Order of two Bloch levels at M in a hexagonal lattice with space group P6

A particle in the infinite continuum has H = −∇² + V, with

V = 1.5 C₁ − 0.8 C₂ − 0.3 C₃
C₁ = cos z
C₂ = [cos x + cos y + cos(x − y)] sin z
C₃ = cos(3x − y) + cos(2x − 3y) + cos(x + 2y)

The coordinates are the phases bᵢ·r of the cell's reciprocal basis, so ∇² = ∂x² + ∂x∂y + ∂y² + 1.5∂z², with energies in units of ħ²b₁²/2m. Reciprocal vectors G = (h, j, l) have integer entries, and |G|² = h² + hj + j² + 1.5l².

At Bloch vector k = (1/2, 0, 0), sector A is even under (x, y, z) → (−x, −y, z). Sector B is odd under (−x, −y, z). Bound their lowest levels, E_A and E_B, and Δ = E_B − E_A.

Bounds are rounded outwards (lower ones down, upper ones up), and each term in a sum's upper bound is rounded up. Percentages, and bounds on Δ for this V, come from the printed numbers.

Term by term V ≥ −(1.5×1 + 0.8×3 + 0.3×3) = −4.8, and subdividing the cell proves V ≥ v = −3.74.

Sector A has symmetrized waves of kinetic energy 0.25, 0.75, 1.75, …, of which 13 are needed.

function | kinetic energy t | mean square
f₁ = cos(x/2) | 0.25 | 1/2
f₂ = cos(x/2) cos z | 1.75 | 1/4
f₃ = cos(x/2) sin z | 1.75 | 1/4
f₄ = cos(x/2 − y) sin z | 2.25 | 1/4
f₅ = cos(3x/2 − y) sin z | 3.25 | 1/4
f₆ = cos(x/2 + y) sin z | 3.25 | 1/4
f₇ = cos(3x/2) sin z | 3.75 | 1/4
f₈ = cos(5x/2 − y) | 4.75 | 1/2
f₉ = cos(x/2 + 2y) | 5.25 | 1/2
f₁₀ = cos(3x/2 − 3y) | 6.75 | 1/2
f₁₁ = cos(5x/2 − 3y) | 7.75 | 1/2
f₁₂ = cos(3x/2 + 2y) | 9.25 | 1/2
f₁₃ = cos(7x/2 − y) | 9.75 | 1/2

C₁f₁ = f₂
C₂f₁ = (1/2) f₃ + f₄ + (1/2) f₅ + (1/2) f₆ + (1/2) f₇
C₃f₁ = (1/2) f₈ + (1/2) f₉ + (1/2) f₁₀ + (1/2) f₁₁ + (1/2) f₁₂ + (1/2) f₁₃
Vf₁ = 1.5 f₂ − 0.4 f₃ − 0.8 f₄ − 0.4 f₅ − 0.4 f₆ − 0.4 f₇ − 0.15 f₈ − 0.15 f₉ − 0.15 f₁₀ − 0.15 f₁₁ − 0.15 f₁₂ − 0.15 f₁₃

So f₁ has energy θ = 0.25, and squared couplings (after normalization) w₂ = 1.5²/2 = 1.125, w₃ = 0.4²/2 = 0.08, w₄ = 0.8²/2 = 0.32, w₅ = 0.4²/2 = 0.08, w₆ = 0.4²/2 = 0.08, w₇ = 0.4²/2 = 0.08, w₈ = 0.15² = 0.0225, w₉ = 0.15² = 0.0225, w₁₀ = 0.15² = 0.0225, w₁₁ = 0.15² = 0.0225, w₁₂ = 0.15² = 0.0225 and w₁₃ = 0.15² = 0.0225. W = V − v is nonnegative with mean 3.74 in f₁, so Cauchy–Schwarz gives W ≥ |Wf₁⟩⟨Wf₁|/⟨f₁, Wf₁⟩ (Aronszajn). This rank-one term lifts the lowest level of −∇² + v from −3.49 to at least E, for any E between that and the next level, −2.99, at which Σ w/(t + v − E) ≤ 3.74²/(E + 3.49) − 3.74. At E = −3 the left side is 1.205/1.01 + 0.32/1.51 + 0.16/2.51 + 0.08/3.01 + 0.0225/4.01 + 0.0225/4.51 + 0.0225/6.01 + 0.0225/7.01 + 0.0225/8.51 + 0.0225/9.01 ≤ 1.194 + 0.212 + 0.064 + 0.027 + 0.006 + 0.005 + 0.004 + 0.004 + 0.003 + 0.003 = 1.522 and the right is at least 24.806, so E_A ≥ −3. V averages 0 in f₂, so f₁ + u f₂ has energy (0.25 + 1.5 u + 0.875 u²)/(1 + 0.5 u²), and u = −0.73 gives E_A ≤ −0.29.

Sector B starts at t = 0.25, 0.75, 1.75, …, of which twelve are needed.

function | t | mean square
g₁ = sin(x/2) | 0.25 | 1/2
g₂ = sin(x/2) sin z | 1.75 | 1/4
g₃ = sin(x/2) cos z | 1.75 | 1/4
g₄ = sin(3x/2 − y) sin z | 3.25 | 1/4
g₅ = sin(x/2 + y) sin z | 3.25 | 1/4
g₆ = sin(3x/2) sin z | 3.75 | 1/4
g₇ = sin(5x/2 − y) | 4.75 | 1/2
g₈ = sin(x/2 + 2y) | 5.25 | 1/2
g₉ = sin(3x/2 − 3y) | 6.75 | 1/2
g₁₀ = sin(5x/2 − 3y) | 7.75 | 1/2
g₁₁ = sin(3x/2 + 2y) | 9.25 | 1/2
g₁₂ = sin(7x/2 − y) | 9.75 | 1/2

C₁g₁ = g₃
C₂g₁ = −(1/2) g₂ + (1/2) g₄ + (1/2) g₅ + (1/2) g₆
C₃g₁ = −(1/2) g₇ − (1/2) g₈ − (1/2) g₉ + (1/2) g₁₀ + (1/2) g₁₁ + (1/2) g₁₂
Vg₁ = 0.4 g₂ + 1.5 g₃ − 0.4 g₄ − 0.4 g₅ − 0.4 g₆ + 0.15 g₇ + 0.15 g₈ + 0.15 g₉ − 0.15 g₁₀ − 0.15 g₁₁ − 0.15 g₁₂

Here θ = 0.25, and w₂ = 0.4²/2 = 0.08, w₃ = 1.5²/2 = 1.125, w₄ = 0.4²/2 = 0.08, w₅ = 0.4²/2 = 0.08, w₆ = 0.4²/2 = 0.08, w₇ = 0.15² = 0.0225, w₈ = 0.15² = 0.0225, w₉ = 0.15² = 0.0225, w₁₀ = 0.15² = 0.0225, w₁₁ = 0.15² = 0.0225 and w₁₂ = 0.15² = 0.0225. Now W has mean 3.74, and E = −3 lies between −3.49 and −2.99. The sum is 1.205/1.01 + 0.16/2.51 + 0.08/3.01 + 0.0225/4.01 + 0.0225/4.51 + 0.0225/6.01 + 0.0225/7.01 + 0.0225/8.51 + 0.0225/9.01 ≤ 1.194 + 0.064 + 0.027 + 0.006 + 0.005 + 0.004 + 0.004 + 0.003 + 0.003 = 1.310, against 3.74²/0.49 − 3.74 ≥ 24.806, so E_B ≥ −3. V averages 0 in g₃, so g₁ + u g₃ has energy (0.25 + 1.5 u + 0.875 u²)/(1 + 0.5 u²), and u = −0.73 gives E_B ≤ −0.29.

So far −2.71 ≤ Δ ≤ 2.71, which leaves the order open. Now let P project on a sector's n functions of least kinetic energy, listed above or not. Ritz's upper bound ignores the rest. Schur's lower bound keeps the couplings to them, but lowers V to −3.74 among them. Aronszajn's lowers W = V + 3.74 ≥ 0 to WP(PWP)⁻¹PW, and also bounds the second level, which Temple's inequality needs.

sector | n | Ritz (upper) | Schur | Aronszajn | Temple | (upper − best lower)/splitting | time
A | 1 | 0.25 | −3.00 | −3.00 | no bound | 1899% | 3 ms
A | 6 | −0.33 | −1.97 | −1.68 | no bound | 789% | 3 ms
A | 15 | −0.49 | −0.77 | −0.72 | −2.47 | 134% | 6 ms
A | 39 | −0.564 | −0.607 | −0.603 | −1.011 | 23% | 11 ms
A | 90 | −0.5900 | −0.5916 | −0.5915 | −0.6237 | 0.88% | 32 ms
A | 177 | −0.591152 | −0.591196 | −0.591195 | −0.592792 | 0.025% | 0.1 s
B | 1 | 0.25 | −3.00 | −3.00 | no bound | 1899% | 4 ms
B | 6 | −0.33 | −1.95 | −1.67 | no bound | 783% | 5 ms
B | 15 | −0.36 | −0.56 | −0.54 | −2.15 | 105% | 7 ms
B | 39 | −0.403 | −0.431 | −0.430 | −0.687 | 16% | 13 ms
B | 90 | −0.41966 | −0.42012 | −0.42011 | −0.43002 | 0.26% | 27 ms
B | 177 | −0.419992 | −0.420009 | −0.420009 | −0.420617 | 0.0099% | 89 ms

Hence 0.171143 ≤ Δ ≤ 0.171203, and A is lower. The table's percentages take the splitting as 0.171173. Among all the levels at this k (uncertified), E_A is band 1 and E_B is band 2.

First-order perturbation theory gives Δ = 0, missing the splitting. Second order gives 0.25 − 1.205/1.5 − 0.32/2 − 0.16/3 − 0.08/3.5 − 0.0225/4.5 − 0.0225/5 − 0.0225/6.5 − 0.0225/7.5 − 0.0225/9 − 0.0225/9.5 ≈ −0.8104 for A, which is provably too low, by about 128% of |Δ|. For B it gives 0.25 − 1.205/1.5 − 0.16/3 − 0.08/3.5 − 0.0225/4.5 − 0.0225/5 − 0.0225/6.5 − 0.0225/7.5 − 0.0225/9 − 0.0225/9.5 ≈ −0.6504, which is provably too low, by about 135% of |Δ|.

With λV in place of V, the two unrounded second-order sums predict Δ ≈ 0.16 λ².

λ | predicted | certified Δ
−1 | 0.160 | [0.125, 0.126]
0.25 | 0.0100 | [0.0101, 0.0102]
0.5 | 0.0400 | [0.0405, 0.0406]
1 | 0.160 | [0.171, 0.172]
2 | 0.640 | [0.759, 0.763]
4 | 2.56 | [2.64, 2.72]